The one-dimensional soft-Coulomb model of [He–Be–H]³⁺

Four electrons on a continuous line repel by w(r) = 1/√(r² + 0.5625), in atomic units. Fixed nuclei of charges 2, 4 and 1 at x = −2.5, 0.5 and 2.5 attract each with v(x) = −2/√((x + 2.5)² + 0.5625) − 4/√((x − 0.5)² + 0.5625) − 1/√((x − 2.5)² + 0.5625). E is the lowest singlet, and E′ the lowest triplet. Nuclear repulsion is not included.

Bounds, including those on v, orbital energies and Onsager's cost, are rounded outwards (lower ones down, upper ones up). Gaps and the percentage recovered come from the printed numbers.

Cutting the line at ±8 with Neumann conditions can only lower E, and v ≥ −0.925 outside. With one, two, three or four electrons out there, their repulsion dropped and the rest bounded as below, the energy is at least −12.406 − 0.925 = −13.331, −9.606 − 2 × 0.925 = −11.456, −5.315 − 3 × 0.925 = −8.090 or −4 × 0.925 = −3.700. So a lower bound for |x| < 8 holds on the whole line, up to −13.331.

At the nuclei, v(−2.5) = −8/3 − 4/√9.5625 − 1/√25.5625 = −4.158, v(0.5) = −2/√9.5625 − 16/3 − 1/√4.5625 = −6.448 and v(2.5) = −2/√25.5625 − 4/√4.5625 − 4/3 = −3.602. Inside the cuts, orbitals 1 to 5 have energies of at least −5.315, −3.817, −3.421, −2.812, −2.195. Dropping w gives E ≥ −2 × 5.315 − 2 × 3.817 = −18.264.

Onsager: w is positive definite, so the four electrons with countercharges 1, 2 and 0.5 at −2.5, 0.5 and 2.5 have energy ≥ 0, self-terms included. In place of their repulsion, v becomes −1/√((x + 2.5)² + 0.5625) − 2/√((x − 0.5)² + 0.5625) − 0.5/√((x − 2.5)² + 0.5625), at a cost of ½(4 + 1² + 2² + 0.5²)w(0) + w(2) + 2w(3) + 0.5w(5) ≤ 7.381. The new levels inside the cuts give E ≥ −2 × 2.502 − 2 × 1.731 − 7.381 = −15.847, recovering 64% of w's effect (about 3.79).

A preliminary trial state gives E ≤ −14.47. Bazley's inequality w ≥ P[P(w + c)⁻¹P]⁻¹P − c holds for any projection P and shift c > 0. If P keeps the orbital products with energy under the cutoff −14.47 + 6c, all others stay at or above −14.47, and a finite matrix gives the bound. Projected singly, the pairs in the orbitals (1,1,2,2), even or odd under exchange, would trade means for harmonic means:
pair | number | ⟨w⟩ | 1/⟨1/(w + 0.2)⟩ − 0.2
(1,1) even | 1 | 1.044 | 0.983
(1,2) odd | 3 | 0.709 − 0.094 ≈ 0.615 | 0.553
(1,2) even | 1 | 0.709 + 0.094 ≈ 0.803 | 0.683
(2,2) even | 1 | 0.687 | 0.550
First order is about −18.264 + 1.044 + 3 × 0.615 + 0.803 + 0.687 ≈ −13.885. The cutoff −13.27 keeps 86 singlets and gives −14.497. The best trial state's main configurations in the first eight orbitals have these uncertified weights.
orbitals | energy | in that matrix's lowest state | in the best trial state
(1,1,2,2) | −2 × 5.315 − 2 × 3.817 = −18.264 | 0.5171 | 0.5143
(1,1,2,3) | −2 × 5.315 − 3.817 − 3.421 = −17.868 | 0.2559 | 0.2563
(1,1,2,4) | −2 × 5.315 − 3.817 − 2.812 = −17.259 | 0.1478 | 0.1477
(1,1,3,3) | −2 × 5.315 − 2 × 3.421 = −17.472 | 0.0244 | 0.0234
(1,1,3,4) | −2 × 5.315 − 3.421 − 2.812 = −16.863 | 0.0176 | 0.0179
(1,2,2,3) | −5.315 − 2 × 3.817 − 3.421 = −16.370 | 0.0100 | 0.0106
(1,1,3,5) | −2 × 5.315 − 3.421 − 2.195 = −16.246 | 0.0064 | 0.0066
all others | – | 0.0208 | 0.0232

Rayleigh–Ritz with walls at ±8 gives upper bounds, and gaps are relative to w's effect, 3.79.
c | cutoff | Neumann states | lower | upper | gap | time
0.2 | −13.27 | 86 | −14.497 | −14.469 | 0.74% | 70 ms
0.5 | −11.47 | 249 | −14.4809 | −14.4717 | 0.24% | 0.21 s
1 | −8.47 | 1000 | −14.4751 | −14.4726 | 0.066% | 0.92 s
With fewer states, Neumann cuts at ±3 give −14.864 inside but only −16.646 outside, and walls there give −13.859. Neumann cuts at ±5 give −14.482 inside and −14.027 outside, and walls there give −14.468. Altogether −14.4751 ≤ E ≤ −14.4726.

The same method encloses the other state.
state | bound without w (inside the cuts) | main orbitals and weight | lower | upper | minus E
lowest triplet | −17.868 | (1,1,2,3), 80% | −14.3651 | −14.3624 | [0.1075, 0.1127]

Moving the three nuclei gives:
spacings | nuclear repulsion | that plus E | E′ − E
2, 1 | 4w(1) + 8w(2) + 2w(3) = 7.5921 | [−9.0174, −9.0143] | [0.4995, 0.5096]
2.5, 1.5 | 4w(1.5) + 8w(2.5) + 2w(4) = 5.9416 | [−9.4676, −9.4621] | [0.2510, 0.2626]
3, 2 | 4w(2) + 8w(3) + 2w(5) = 4.85528 | [−9.6199, −9.6173] | [0.1075, 0.1127]
3.5, 2.5 | 4w(2.5) + 8w(3.5) + 2w(6) = 4.0983 | [−9.6909, −9.6856] | [0.0361, 0.0508]
4.5, 3.5 | 4w(3.5) + 8w(4.5) + 2w(8) = 3.1200 | [−9.753, −9.742] | [0, 0.022]
The total falls at each step outwards.